Using the spin of an open shell in a 2-RDM bound: 6 electrons in 6 orbitals of the triplet [CH2]OC[O] with its C3–O4 bond stretched to 1.45 Å

The triplet C₂H₄O₂ (SMILES [CH2]OC[O], with its heavy atoms numbered from the left), with its C3–O4 bond stretched from 1.27 to 1.45 Å. Bond lengths in Å: C3–H7 1.12. We keep 6 electrons in 6 atom-centred combinations of ROHF/6-31G orbitals of the triplet, and freeze the other 26. They are 1 = sp(C3→H7), 2 = s(H7), 3 = sp(C3→O4), 4 = sp(O4→C3), 5 = p(O4), 6 = p(C1).

H = Σ h_pq E_pq + ½ Σ (pq|rs)(E_pq E_rs − δ_qr E_ps), where E_pq = a_p†a_q + b_p†b_q, and a and b annihilate up and down electrons. Our bounds are for this finite model, defined by these rounded integrals, with h_pq = h_qp, (pq|rs) = (qp|rs) = (rs|pq) and all others zero. Repulsion integrals under 3 were replaced by their mean field. All energies are in millihartree.
h11 = −2515, h22 = −1890, h33 = −2606, h44 = −3024, h55 = −2602, h66 = −1315, h12 = −383, h13 = −152, h14 = −26, h15 = −79, h16 = 27, h23 = −38, h24 = −26, h25 = 6, h34 = −470, h35 = −19, h36 = 14, h45 = −22, h56 = −2
(11|11) = 811, (11|22) = 487, (11|33) = 640, (11|44) = 376, (11|55) = 321, (11|66) = 209, (22|22) = 810, (22|33) = 361, (22|44) = 253, (22|55) = 231, (22|66) = 162, (33|33) = 757, (33|44) = 506, (33|55) = 403, (33|66) = 219, (44|44) = 1007, (44|55) = 778, (44|66) = 191, (55|55) = 798, (55|66) = 181, (66|66) = 551
(12|12) = 14, (13|13) = 65, (14|14) = 3, (23|23) = 6, (34|34) = 15, (35|35) = 4, (45|45) = 69
(11|12) = 3, (11|13) = 22, (11|14) = 14, (11|15) = −7, (11|23) = 3, (11|34) = 3, (11|35) = 4, (11|36) = 3, (11|45) = 6, (11|46) = −3, (22|12) = 26, (22|13) = 13, (22|14) = 9, (22|23) = −28, (22|35) = 4, (22|36) = 3, (22|45) = 7, (33|12) = −20, (33|13) = 23, (33|14) = 3, (33|16) = 3, (33|23) = 19, (33|34) = 30, (33|35) = 3, (44|12) = −8, (44|13) = 27, (44|14) = −22, (44|15) = −3, (44|23) = 15, (44|24) = −4, (44|34) = 8, (44|35) = 4, (55|12) = −5, (55|13) = 19, (55|14) = −17, (55|15) = −7, (55|23) = 12, (55|24) = −3, (55|25) = 3, (55|34) = −6, (55|35) = 3, (55|46) = 3, (66|12) = −4, (66|13) = −8, (66|23) = 5, (66|36) = −4
(12|13) = 5, (12|23) = −3, (13|14) = −3, (13|23) = −4, (13|34) = 6, (13|35) = 6, (13|45) = 10, (15|34) = 3, (35|45) = 3

How cheaply can we narrow the window on the energy E of the lowest triplet, and how much comes from its spin alone? The variational 2-RDM (two-electron reduced density matrix) lower bound, or bootstrap, is a semidefinite program. Its unknowns are the one- and two-body moments (expectation values), and it minimizes ⟨H⟩ under conditions that the true state meets. The moments that it finds, the minimizer, need not be those of any state. They can be taken real, and averaged over spin rotations. For an open shell, averaging over rotations makes the program smaller but the bound weaker. We start with the sum rules ⟨N⟩ = 6, ⟨E_pq N⟩ = 6⟨E_pq⟩ and ⟨S²⟩ = 2, and with ⟨O†O⟩ ≥ 0 for every O that removes two electrons (the P condition), adds two (Q) or moves one (G). Our plan from the start is to take the state with Sz = S in place of the average over rotations. In the first step we compare that with some cheap conditions, and then we set a target for the gap. At each later step we try further conditions, going on to larger ones, up to a limit, if none gains much. We shortlist them by their results, and from that list keep the cheapest that meets the target, or else the cheapest that gains at least two thirds as much as the best.

For orbital 1, say, α1 = a1†a1, β1 = b1†b1, α1′ = 1 − α1, n1 = E11, q1 = n1 − 1, S1 is its spin, and s1 projects on single occupation. A configuration lists the number of electrons in each orbital. The upper bound comes from a trial state, here the lowest triplet eigenvector, at −10148.472. Its main configurations, with their weights rounded down, are 111111 32.0%, 110211 19.2%, 201111 14.7%, 200211 10.0%, 021111 7.6%, 112011 5.7%. Numbers are computed in floating point unless they are called proved. Proved bounds are rounded outwards. Unproved energies and gains can be off by 1 in their last digit, as we round them so that they add up. Working uses the printed numbers, an expectation value given without working uses the unrounded moments, and a 0 may be a small number rounded.

Step 1. P, Q and G give −10154.563, which leaves a gap of 6.091. We show a few of the moments, rounded, in units of 10⁻⁴. We mostly pick ones that differ a lot from the trial state's, or that a test below depends on.
moment | meaning | trial state | minimizer
S2·S6 | spin correlation of s(H7) and p(C1) | 106 | 198
S3·S4 | spin correlation of sp(C3→O4) and sp(O4→C3) | −4157 | −4223
S3·S5 | spin correlation of sp(C3→O4) and p(O4) | −327 | −573
S4·S5 | spin correlation of sp(O4→C3) and p(O4) | 305 | 537
S4·S6 | spin correlation of sp(O4→C3) and p(C1) | 116 | 263
E51 | an electron from sp(C3→H7) to p(O4) | 1441 | 1633
E31² | a pair from sp(C3→H7) to sp(C3→O4) | −79 | −207
Against the trial state, the minimizer changes the terms of H that move no electrons by −8.97. Among the others, it saves most on moving an electron from sp(C3→H7) to p(O4) (−3.74).

In this step we search separately for inequalities that involve the total spin, and reserve up to two numbered tests for them, even if other kinds of test promise more. To find the other numbered tests, we scan thousands of simple inequalities at the minimizer, and pick a few that it breaks, favouring short ones with a large estimated gain.

(1) While p(C1) holds one electron, the other orbitals have spin ½ or 3/2, to make 1 in all. Then S6·S = ½(S² + S6² − (S − S6)²) is 1 or −½. So S6·S ≤ s6.
⟨S6·S⟩ = ⟨¾ s6 + S1·S6 + S2·S6 + S3·S6 + S4·S6 + S5·S6⟩ = ¾(9971) + (−93) + 198 + (−178) + 263 + 2421 ≈ 10089
⟨s6 − S6·S⟩ = 9971 − 10089 = −118, which is impossible. The trial state gives 0.1.

(2) W = 8 S3·S4 + 3 S3·S5 vanishes unless sp(C3→O4) has an unpaired electron. If only orbital 4 has one too, W ≥ −6, and if only 5 has, W ≥ −9/4. If both have, W is 11/4 in the quartet and −25/4 or ¾ in the doublets. So W ≥ −(25/4) s3.
⟨(25/4) s3 + 8 S3·S4 + 3 S3·S5⟩ = (25/4)(5641) + 8(−4223) + 3(−573) ≈ −247, which is impossible. The trial state gives 675. Mixing in 247/922 ≈ 27% of the trial state would repair it, so alone it can close at most that much of the gap.

Erdahl's T1 condition is ⟨O†O + OO†⟩ ≥ 0 for any sum O of products of three annihilators. The three-body terms cancel.
(3) This tests the spins and occupations of sp(C3→O4), sp(O4→C3) and p(O4) with the T1 operators u = a3a4b5 and v = b3a4a5, writing (u,v) for ⟨u†v + vu†⟩.
(u,u) = ⟨α3α4β5 + α3′α4′β5′⟩ = ⟨¼ + ¼ q3q4 + ¼ q3q5 + ¼ q4q5 + ⅓ S3·S4 − ⅓ S3·S5 − ⅓ S4·S5⟩ = 2500 + ¼(−4349) + ¼(83) + ¼(−91) + ⅓(−4223) − ⅓(−573) − ⅓(537) ≈ 15.1
(v,v) = ⟨β3α4α5 + β3′α4′α5′⟩ = ⟨¼ + ¼ q3q4 + ¼ q3q5 + ¼ q4q5 − ⅓ S3·S4 − ⅓ S3·S5 + ⅓ S4·S5⟩ = 2500 + ¼(−4349) + ¼(83) + ¼(−91) − ⅓(−4223) − ⅓(−573) + ⅓(537) ≈ 3188
(u,v) = ⟨−a3†b5†b3a5⟩ = ⟨⅔ S3·S5⟩ = ⅔(−573) = −382
For O = 9u + v, (O,O) = 81(15.1) + 3188 + 18(−382) ≈ −2465, which is impossible. The trial state gives 786.

T2 is like T1, but for products of a creator followed by two annihilators. T2′ extends T2 by letting each of its two squares add its own single annihilators, on any of the same orbitals, to O. Braces limit O to some orbitals. Three sets in braces give the orbitals for each of O's three factors. We can ask that a few orbitals have a positive reduced density matrix, with only the electron numbers and spins that the other orbitals can complete. Its higher moments are new unknowns, shared with any other condition on those orbitals.
A condition's cost is its number of Lagrange multipliers: one for an equation or inequality, and r(r + 1)/2 for each spin block with r rows, which makes 2034 for P, Q and G. Its least eigenvalue is that of its matrix at the current minimizer, in the moments' units, with a row for each distinct product of operators. Its gain is the rise in the bound when we add it and solve again. A density matrix has a row for each allowed state. Higher moments are chosen to make the least eigenvalue as large as possible, even where kept conditions share them.
Instead of averaging over rotations, we can take the member |ψ⟩ of the multiplet with Sz = S. Its up and down moments are then separate unknowns, the sum rules say that N↑ − 4, N↓ − 2 and S₊ = Σ a_p†b_p annihilate it, and each block has one change in Sz instead of one spin.
To search for good orbitals for a type of condition, we estimate the gains of many choices, solve with up to three of the most promising, and list the best. Other candidates may just take the orbitals of a numbered test. In all we solve with 15 conditions, and list 9.
condition | cost | least eigenvalue | gain
(2) alone | 1 | – | 0.121
(1) alone | 1 | – | 0.140
(3) with any coefficients | 3 | −30 | 0.899
(1) for every choice of orbitals | 6 | – | 0.140
T1 on {3,4,5} | 37 | −48 | 1.390
T2′ on {1,2} | 81 | 19 | 0.000
density matrix of {3,4,5} | 103 | −5.4 | 2.065
T1 on {1,5}{1,4,5}{2,3,5} | 259 | −50 | 2.010
P, Q and G for Sz = S | 5772 | – | 4.484
Taking Sz = S gains most in this table, but we put a low cap on the others' cost. Adding all of T1 instead would gain 4.963 at a cost of 2695. As planned, we take Sz = S from now on, and the gap falls to 1.607. We set a target of 0.1.

Step 2.
moment | meaning | trial state | minimizer
α2 − β2 | spin density of s(H7) | 395 | 440
α4 − β4 | spin density of sp(O4→C3) | 456 | 488
S1·S3 | spin correlation of sp(C3→H7) and sp(C3→O4) | 80 | 130
S3·S4 | spin correlation of sp(C3→O4) and sp(O4→C3) | −4157 | −4170
E51 | an electron from sp(C3→H7) to p(O4) | 1441 | 1480

The negative eigenvalues of the whole T1 matrix, over spin orbitals, add up to −246 in those units, with most weight on products of the orbitals 123 (11%), 134 (9%), 124 (8%) and 345 (6%). Those of T2 add up to −1177, led by 3†12 (4%), 4†12 (4%), 3†34 (3%) and 1†34 (3%).

(4) This tests the amplitude for moving an electron from sp(C3→O4) to sp(O4→C3) with the T2 operators u = a3†b3b4, v = a4†b3b4 and w = a5†b4b5.
(u,u) = ⟨α3′β3β4 + α3β3′β4′⟩ = ⟨α3 − α3β3 − α3β4 + β3β4⟩ = 3588 − 1006 − 2565 + 0 = 17
(v,v) = ⟨β3α4′β4 + β3′α4β4′⟩ = ⟨α4 − β3α4 + β3β4 − α4β4⟩ = 6440 − 3027 + 0 − 3391 = 22
(w,w) = ⟨β4α5′β5 + β4′α5β5′⟩ = ⟨α5 − β4α5 + β4β5 − α5β5⟩ = 9914 − 5901 + 82 − 166 = 3929
(u,v) = ⟨a4†a3 − a4†a3β3 − a4†a3β4⟩ = 4671 − 1732 − 2936 = 3
(u,w) = ⟨a3†b5†b3a5⟩ = 244
(v,w) = ⟨a4†b5†b3a5⟩ = −137
For O = 13u − 7v − w, (O,O) = 169(17) + 49(22) + 3929 − 182(3) − 26(244) + 14(−137) = −928, which is impossible. The trial state gives 603. So alone it can close at most 928/1531 ≈ 61% of the gap.

Spin-resolved P, Q and G count only the part of O|ψ⟩ whose spin equals its Sz = M ≥ 0. With O′ = [S₊, O] and O″ = [S₊, O′], its squared norm is ⟨O†O⟩ − ⟨O′†O′⟩/(2M + 2) + ⟨O″†O″⟩/(2(2M + 2)(2M + 3)). The Brillouin conditions are ⟨[H, E_pq]⟩ = 0, which holds in any eigenstate.
We solve with 20 conditions, and list 12. From a long list like this one we also drop some at random, but never the best of all.
condition | cost | least eigenvalue | gain
(4) alone | 1 | – | 0.054
Brillouin conditions | 15 | – | 0.000
T1 on {1,2,3} | 92 | −3.5 | 0.090
(4) for every choice of orbitals | 120 | – | 0.054
T1 on {1}{2,4}{1,2,3} | 168 | −7.7 | 0.205
density matrix of {1,2,3} | 205 | – | 0.439
T1 on {2,4}{1,2,3}{1,3,4} | 526 | −9.9 | 0.593
T2 on {3,4}†{2,5}{1,2,5} | 548 | −8.7 | 0.180
T1 on {1,2,3,4} | 620 | −12 | 0.667
spin-resolved P | 906 | −1.9 | 0.028
spin-resolved Q | 906 | −0.98 | 0.014
spin-resolved G | 3960 | −5.1 | 0.131
Nothing comes from the Brillouin conditions, since P, Q and G are the same in any orbitals, so that no rotation of the minimizer can lower its energy. We keep T1 on {2,4}{1,2,3}{1,3,4}, and the gap falls to 1.014.

Step 3.
moment | meaning | trial state | minimizer
α1 − β1 | spin density of sp(C3→H7) | −155 | −196
α2 − β2 | spin density of s(H7) | 395 | 457
S1·S5 | spin correlation of sp(C3→H7) and p(O4) | −190 | −254
S2·S5 | spin correlation of s(H7) and p(O4) | 185 | 239
E51 | an electron from sp(C3→H7) to p(O4) | 1441 | 1486

The negative eigenvalues of T1 add up to −190, led by 123 (9%), 124 (7%), 345 (6%) and 125 (5%). Those of T2 add up to −906, led by 5†12 (4%), 1†12 (3%), 1†15 (3%) and 2†12 (3%).

We solve with 11 conditions, and list 7.
condition | cost | least eigenvalue | gain
T1 on {1,2,5} | 92 | −3.5 | 0.023
T2 on {1,2} | 116 | 5.4 | 0.000
T2 on {3,4}†{5}{1,2,5} | 230 | −4.6 | 0.049
T1 on {1,5}{3,4}{2,3,5} | 884 | −9.1 | 0.345
spin-resolved Q | 906 | −1.3 | 0.020
spin-resolved P | 906 | −1.7 | 0.032
spin-resolved G | 3960 | −4.8 | 0.105
We keep T1 on {1,5}{3,4}{2,3,5}, and the gap falls to 0.669.

Step 4.
moment | meaning | trial state | minimizer
α2 − β2 | spin density of s(H7) | 395 | 421
α5 − β5 | spin density of p(O4) | 9742 | 9727
S2·S3 | spin correlation of s(H7) and sp(C3→O4) | −92 | −118
S2·S4 | spin correlation of s(H7) and sp(O4→C3) | 83 | 109
E51 | an electron from sp(C3→H7) to p(O4) | 1441 | 1463
Against the trial state, the minimizer changes the terms of H that move no electrons by −1.27. Among the others, it saves most on moving an electron from sp(C3→H7) to p(O4) (−0.44).

The negative eigenvalues of T1 add up to −112, led by 123 (10%), 125 (7%), 134 (7%) and 124 (7%). Those of T2 add up to −529, led by 4†12 (4%), 2†12 (3%), 3†34 (3%) and 1†12 (3%).

We solve with 13 conditions, and list 9.
condition | cost | least eigenvalue | gain
Brillouin conditions | 15 | – | 0.002
T2 on {1,2} | 116 | 5.6 | 0.000
T1 on {1,2,4,5} | 620 | −4.5 | 0.050
T1 on {1,5}{2,5}{2,3,4,5} | 812 | −5.3 | 0.068
spin-resolved Q | 906 | −0.57 | 0.009
spin-resolved P | 906 | −1.3 | 0.014
T2′ on {1,2,3}†{1,2,5}{1,2,5} | 2070 | −2.9 | 0.013
T1 on {2,4,5}{1,2,3,5}{1,2,4,5} | 2180 | −6.9 | 0.351
spin-resolved G | 3960 | −1.7 | 0.044
We keep T1 on {2,4,5}{1,2,3,5}{1,2,4,5}, and the gap falls to 0.318.

Step 5.
moment | meaning | trial state | minimizer
α1 − β1 | spin density of sp(C3→H7) | −155 | −162
α2 − β2 | spin density of s(H7) | 395 | 408
S1·S3 | spin correlation of sp(C3→H7) and sp(C3→O4) | 80 | 95
S1·S4 | spin correlation of sp(C3→H7) and sp(O4→C3) | −84 | −99
E51 | an electron from sp(C3→H7) to p(O4) | 1441 | 1448

The negative eigenvalues of T1 add up to −39, led by 123 (11%), 124 (8%), 134 (6%) and 345 (6%). Those of T2 add up to −183, led by 3†12 (4%), 4†12 (4%), 1†23 (3%) and 4†34 (3%).

We solve with 20 conditions, and list 12.
condition | cost | least eigenvalue | gain
Brillouin conditions | 15 | – | 0.003
T1 on {1,2,3,4} | 620 | −1.1 | 0.007
T1 on {1,5}{2,5}{2,3,4,5} | 812 | 0.02 | 0.000
density matrices of {1,2,3}, {1,2,4}, {1,2,5} and {1,3,6} | 820 | – | 0.040
spin-resolved P | 906 | −0.38 | 0.006
spin-resolved Q | 906 | −0.25 | 0.001
T1 on {2,3,4}{1,2,3,5}{1,3,4,5} | 2462 | −1.8 | 0.085
T1 on {1,2,3,4,5} | 2660 | −2.0 | 0.094
spin-resolved G | 3960 | −0.88 | 0.013
T2′ on {2,3,4}†{1,2,4}{1,2,3,4} | 5454 | −1.1 | 0.010
all of T1 | 8610 | −4.2 | 0.231
T2′ on {1,2,3,4} | 9912 | −2.3 | 0.104
The last addition has cut the gain of T1 on {1,5}{2,5}{2,3,4,5} from 0.068 to 0.000. We keep all of T1, and the gap falls to 0.087.

That meets the target. All three spin-resolved conditions, in place of our additions, would leave 1.457. Leaving out each addition in turn would lose 0.000, 0.000, 0.000 and 0.231. So T1 on {2,4,5}{1,2,3,5}{1,2,4,5}, the costliest that the target can spare, could now be dropped, which would save 2180 and leave a gap of 0.087. For comparison, P, Q and G for Sz = S would leave 0.002 with all of T2′ at a cost of 109632.

For the conditions that we kept, the Lagrange multipliers write H as a constant plus terms with nonnegative expectation values (a sum-of-squares certificate, too long to print). Rounding them and the trial state, checking in exact arithmetic and rounding the result outwards proves −10148.559 ≤ E ≤ −10148.471.
Evaluating the certificate in the trial state shows where the remaining gap is, rounded so as to add up: 0.002 in P, 0.004 in Q, 0.060 in G and 0.021 in all of T1. The other conditions have under 0.001 each.